Lower bounds from smaller clusters, for charges (+3, +1, −1, −1, −2) of masses (5, 1.5, 1, 1, 1)

Five point charges move in continuous three-dimensional space, with H = Σ pᵢ²/2mᵢ + Σᵢ<ⱼ qᵢqⱼ/rᵢⱼ and ħ = 1. Particles 1 to 5 have charges +3, +1, −1, −1, −2 and masses 5, 1.5, 1, 1, 1. E is the bottom of the spectrum, at zero total momentum, with identical particles symmetric in space. Labels such as 13 name groups of particles. Bound E by splitting H.

Bounds are rounded outwards (lower ones down, upper ones up). Gaps, and percentages of them, come from the printed numbers.

If H is split into pieces, E is at least the sum of their ground energies. An attraction −g/r with kinetic energy νk²/2, where the momentum k is conjugate to the separation, has the ground energy −g²/(2ν). An isolated pair has ν = 1/mᵢ + 1/mⱼ:
attracting pairs | g | ν | energy alone
13, 14 | 3 | 1.2 | −3.75
15 | 6 | 1.2 | −15
23, 24 | 1 | 5/3 | −0.3
25 | 2 | 5/3 | −1.2

Drop the repulsions (12, 34, 35, 45) and divide each particle's kinetic energy equally among its attractions. Rounded down, the pairs get ν₁₃ = ν₁₄ = ν₁₅ = 17/30; ν₂₃ = ν₂₄ = ν₂₅ = 13/18, so E ≥ −½[2 × 9/(17/30) + 36/(17/30) + 2 × 1/(13/18) + 4/(13/18)] ≥ −51.801. Better, particle 1 gives all to 15; 2 gives 0.1 to 23, 0.1 to 24 and 0.8 to 25; 3 gives 0.8 to 13 and 0.2 to 23; 4 gives 0.8 to 14 and 0.2 to 24; 5 gives all to 15. Then ν₁₃ = ν₁₄ = 0.8; ν₁₅ = 1.2; ν₂₃ = ν₂₄ = 4/15; ν₂₅ = 8/15, and E ≥ −½[2 × 9/0.8 + 36/1.2 + 2 × 1/(4/15) + 4/(8/15)] = −33.750.

At zero total momentum p₁ can be eliminated, and any combination Σcₙpₙ with cⱼ − cᵢ = 1 (and c₁ = 0) is conjugate to the separation of i and j. A semidefinite program picks
k₁₃ = 0.171p₂ + p₃ + 0.09p₄ + 0.045p₅, ν₁₃ = 1.047
k₁₄ = 0.171p₂ + 0.09p₃ + p₄ + 0.045p₅, ν₁₄ = 1.047
k₁₅ = 0.252p₂ + 0.145p₃ + 0.145p₄ + p₅, ν₁₅ = 1.165
k₂₃ = −0.51p₂ + 0.49p₃ − 0.048p₄ − 0.02p₅, ν₂₃ = 0.454
k₂₄ = −0.51p₂ − 0.048p₃ + 0.49p₄ − 0.02p₅, ν₂₄ = 0.454
k₂₅ = −0.805p₂ − 0.106p₃ − 0.106p₄ + 0.195p₅, ν₂₅ = 0.761
To three decimals, Σνk² is 0.865p₂² + 1.199p₃² + 1.199p₄² + 1.199p₅² + 0.401p₂·p₃ + 0.401p₂·p₄ + 0.399p₂·p₅ + 0.4p₃·p₄ + 0.401p₃·p₅ + 0.401p₄·p₅, and twice the kinetic energy is 0.867p₂² + 1.2p₃² + 1.2p₄² + 1.2p₅² + 0.4p₂·p₃ + 0.4p₂·p₄ + 0.4p₂·p₅ + 0.4p₃·p₄ + 0.4p₃·p₅ + 0.4p₄·p₅. Unrounded, the latter minus the former is positive semidefinite. So E ≥ −½[2 × 9/1.047 + 36/1.165 + 2 × 1/0.454 + 4/0.761] ≥ −28.878.

A triple can also keep part of a repulsion. Each takes a positive part of the kinetic form, which fixes its three ν (rounded here, with their shares of the isolated values; the rest of each is spent in triples that lack that pair). Its energy is at least inf (hφ)/φ for its Hamiltonian h and any φ > 0 (Barta). Here log φ is a polynomial of 255 terms in compactified distances, and Bernstein expansions verify the infimum. With optimized shares:
134: potential −0.48/r₁₃ − 0.48/r₁₄ + 0.52/r₃₄, with ν₁₃ = 0.2988 (25%), ν₁₄ = 0.2988 (25%), ν₃₄ = 0.2633 (13%). Its pair 13 alone would have −0.3855, and the triple is above −0.3912.
135 (and likewise 145): potential −2.16/r₁₃ − 2.1/r₁₅ + 2/r₃₅, with ν₁₃ = 0.5818 (48%), ν₁₅ = 0.4170 (35%), ν₃₅ = 0.6690 (33%). Its pair 15 alone would have −5.288, and the triple is above −5.4057.
234: potential −0.45/r₂₃ − 0.45/r₂₄ + 0.48/r₃₄, with ν₂₃ = 0.5430 (33%), ν₂₄ = 0.5430 (33%), ν₃₄ = 0.0057 (0.29%). Its pair 23 alone would have −0.1865, and the triple is above −0.2085.
123 (and likewise 124): potential −0.36/r₁₃ − 0.55/r₂₃ + 0.48/r₁₂, with ν₁₃ = 0.3014 (25%), ν₂₃ = 0.5865 (35%), ν₁₂ = 0.0659 (7.6%). Its pair 23 alone would have −0.2579, and the triple is above −0.2596.
125: potential −1.8/r₁₅ − 2/r₂₅ + 2.04/r₁₂, with ν₁₅ = 0.3660 (31%), ν₂₅ = 0.5979 (36%), ν₁₂ = 0.0789 (9.1%). Its pair 15 alone would have −4.426, and the triple is above −4.4439.
No attraction goes to 235 or 245. So E ≥ −0.3912 − 2 × 5.4057 − 0.2085 − 2 × 0.2596 − 4.4439 ≥ −16.375.

From above, 300 correlated Gaussians give E ≤ −15.896, in ball arithmetic. Relative to that energy:
pieces | E ≥ | gap | seconds
pairs, equal shares | −51.801 | 226% | –
pairs, tuned shares | −33.750 | 112% | –
pairs, mixed momenta | −28.878 | 82% | 0.03
triples | −16.375 | 3.0% | 78
Thus −16.375 ≤ E ≤ −15.896, from the row for triples. Triples close 96% of the gap that pairs leave.

The rest is uncertified. The triples' own trial energies add up to −16.252, so up to about 26% of their gap comes from bounding them, and the rest from the splitting. With the repulsions dropped, the best triples would give about −28.3. In the Gaussian state the repulsion is 1.23 (12), 0.423 (34) and 3.10 (35, 45), or 37% of the pairs' gap of 12.982. Each triple's mean in that state exceeds its bound. The last column is the loss, relative to |E|, of the best splitting without that triple and its copies.
triple | mean | excess, over all copies | loss without it
134 | −0.3384 | 0.0528 | 1.3%
135 (×2) | −5.3034 | 0.2046 | 32%
234 | −0.1355 | 0.0730 | 1.1%
123 (×2) | −0.2133 | 0.0926 | 3.2%
125 | −4.3892 | 0.0547 | 14%

The relaxations' optimal ⟨1/r⟩, beside the Gaussian state's:
pairs | coupling | pairs' optimum | triples' optimum | Gaussians
12 | +3 | dropped | 0.41 | 0.411
13, 14 | −3 | 2.87 | 1.0 | 0.843
15 | −6 | 5.15 | 4.9 | 4.94
23, 24 | −1 | 2.20 | 0.64 | 0.508
25 | −2 | 2.63 | 0.47 | 0.412
34 | +1 | dropped | 0.35 | 0.423
35, 45 | +2 | dropped | 0.83 | 0.775